The monomer–dimer gas on a two-dimensional net with coordination 6 and 7

The infinite net has sites A, B and C in each cell (r₁,r₂). The bonds are A–A(0,1), A–B, A–B(1,0), A–B(1,−1), A–C, A–C(0,−1), B–C, B–C(−1,0), B–C(0,−1), C–C(0,1) and their translates, where a bare letter means cell 0. Dimers cover bonds, no two sharing a site, with activity z = 1/2. Bound the pressure p = lim (ln Z)/N per site.

Bounds are rounded outwards (lower ones down, upper ones up). Gaps and percentages come from the printed numbers.

By Heilmann–Lieb the matching polynomial's roots are real, with squares x ≤ 4(7 − 1) = 24. So p is the mean of g(x) = ½ ln(1 + (1/2)x), whose derivatives alternate in sign. By Godsil, ⟨xᵏ⟩ counts closed walks of length 2k on the tree of self-avoiding paths.

From A or C, the paths of 1, 2, … steps number 7, 39, 204, 1042, 5266, and the closed walks of 2, 4, … steps 7, 7² + 4×6 + 3×5 = 88, 7³ + 2×7×39 + 4×6² + 3×5² + 204 = 1312, then 21224 and 360170.
From B, the paths of 1, 2, … steps number 6, 36, 192, 976, 4900, and the closed walks of 2, 4, … steps 6, 6² + 6×6 = 72, 6³ + 2×6×36 + 6×6² + 192 = 1056, then 16984 and 287740.
With eight rings of 3 bonds per cell, the mean first departs from that on the tree of all non-reversing paths at k = 3: 3728/3 − 6×8/3 = 3680/3.

For k = 0, 1, …, the moments mₖ = ⟨xᵏ⟩ begin 1, 20/3, 248/3, 3680/3, 59432/3, 1008080/3, 17654816/3, 105413632. The means of (24 − x)xᵏ begin 52/3, 232/3, 2272/3, 28888/3, 418288/3, 6539104/3.

A Gauss, Radau or Lobatto rule replaces the spectrum by a few weighted nodes with the same moments up to order K, fixing none, one or both ends of x's range as nodes. The others are the roots of a polynomial that is orthogonal under the weight which vanishes at those ends. The rule integrates a Hermite interpolant of g, whose remainder has one sign, so rules with a node at 0 give lower bounds and the others upper bounds.
K = 1: Lobatto gives (13/18) g(0) + (5/18) g(24), so p ≥ 0.356.
   Gauss gives g(20/3), so p ≤ 0.734.
K = 2: Radau gives (43/93) g(0) + (50/93) g(62/5), so p ≥ 0.530.
   Radau gives (338/381) g(58/13) + (43/381) g(24) ≈ 0.520 + 0.145, so p ≤ 0.665.
K = 3: Lobatto gives (335/852) g(0) + 0.5558 g(284/29) + (21/412) g(24) ≈ 0 + 0.493 + 0.065, so p ≥ 0.558.
   Gauss, from the roots of 43x² − 760x + 1512, gives 0.6656 g(2.285) + 0.3344 g(15.39) ≈ 0.254 + 0.362, so p ≤ 0.616.
K = 4: Radau, from the roots of 126x² − 2875x + 12466, gives 0.2980 g(0) + 0.4711 g(5.821) + 0.2309 g(17.00) ≈ 0 + 0.321 + 0.260, so p ≥ 0.581.
   Radau, from the roots of 670x² − 10157x + 16042, gives 0.6004 g(1.791) + 0.37607 g(13.369) + 0.02349 g(24) ≈ 0.1920 + 0.3834 + 0.0301, so p ≤ 0.606.
K = 5: Lobatto, from the roots of 8021x² − 163590x + 603301, gives 0.2680 g(0) + 0.44887 g(4.8333) + 0.27226 g(15.562) + 0.010845 g(24) ≈ 0 + 0.2758 + 0.2958 + 0.0139, so p ≥ 0.585.
   Gauss, from the roots of 5573x³ − 155970x² + 1060543x − 1012980, gives 0.4860 g(1.138) + 0.3439 g(8.901) + 0.1701 g(17.95) ≈ 0.109 + 0.292 + 0.196, so p ≤ 0.597.
K = 6: Radau, from the roots of 84415x³ − 2798172x² + 26005140x − 58447702, gives 0.2198 g(0) + 0.3871 g(3.307) + 0.2623100 g(11.28243) + 0.13078 g(18.559) ≈ 0 + 0.18888 + 0.24832 + 0.15237, so p ≥ 0.5895.
   Radau, from the roots of 970207x³ − 24836240x² + 149510508x − 120881546, gives 0.4480 g(0.9541) + 0.3408 g(7.712) + 0.2062 g(16.93) + 0.004991 g(24) ≈ 0.0874 + 0.2693 + 0.2317 + 0.0064, so p ≤ 0.5948.

Gaps are relative to the last row's midpoint, p ≈ 0.592, and K = 9 is skipped.
K | p ≥ | p ≤ | gap/p
6 | 0.5895 | 0.5948 | 0.90%
7 | 0.5904 | 0.5929 | 0.42%
8 | 0.5913 | 0.5925 | 0.20%
10 | 0.59169 | 0.59199 | 0.051%
These rules and 10 exact moments took 1 s. The Mayer series begins 5/3 − 31/6 + 230/9 − 7429/48 ≈ −132.7, with growing terms. At K = 8, knowing only x ≤ 48 gives p ≤ 0.5928, and having no ceiling p ≤ 0.5929, which multiply the gap by 1.3 and 1.3.

The covered share of the sites is ρ = ⟨zx/(1 + zx)⟩. Its derivatives in x alternate too, and the rules without the top node are Padé approximants. These are the first few.
ρ ≤ 20z/(3 + 20z) ≤ 0.7693
ρ ≥ 100z/(15 + 186z) ≥ 0.4629
ρ ≤ (860z + 4536z²)/(129 + 2280z + 4536z²) ≤ 0.6509
ρ ≥ (2520z + 26252z²)/(378 + 8625z + 37398z²) ≥ 0.5571
ρ ≤ (111460z + 1737296z² + 3038940z³)/(16719 + 467910z + 3181629z² + 3038940z³) ≤ 0.6101
K = 10 gives 0.5912 ≤ ρ ≤ 0.5932. The Bethe approximation, which ignores rings, gives p ≈ 0.5937, and that lies 0.29% of p above the upper bound.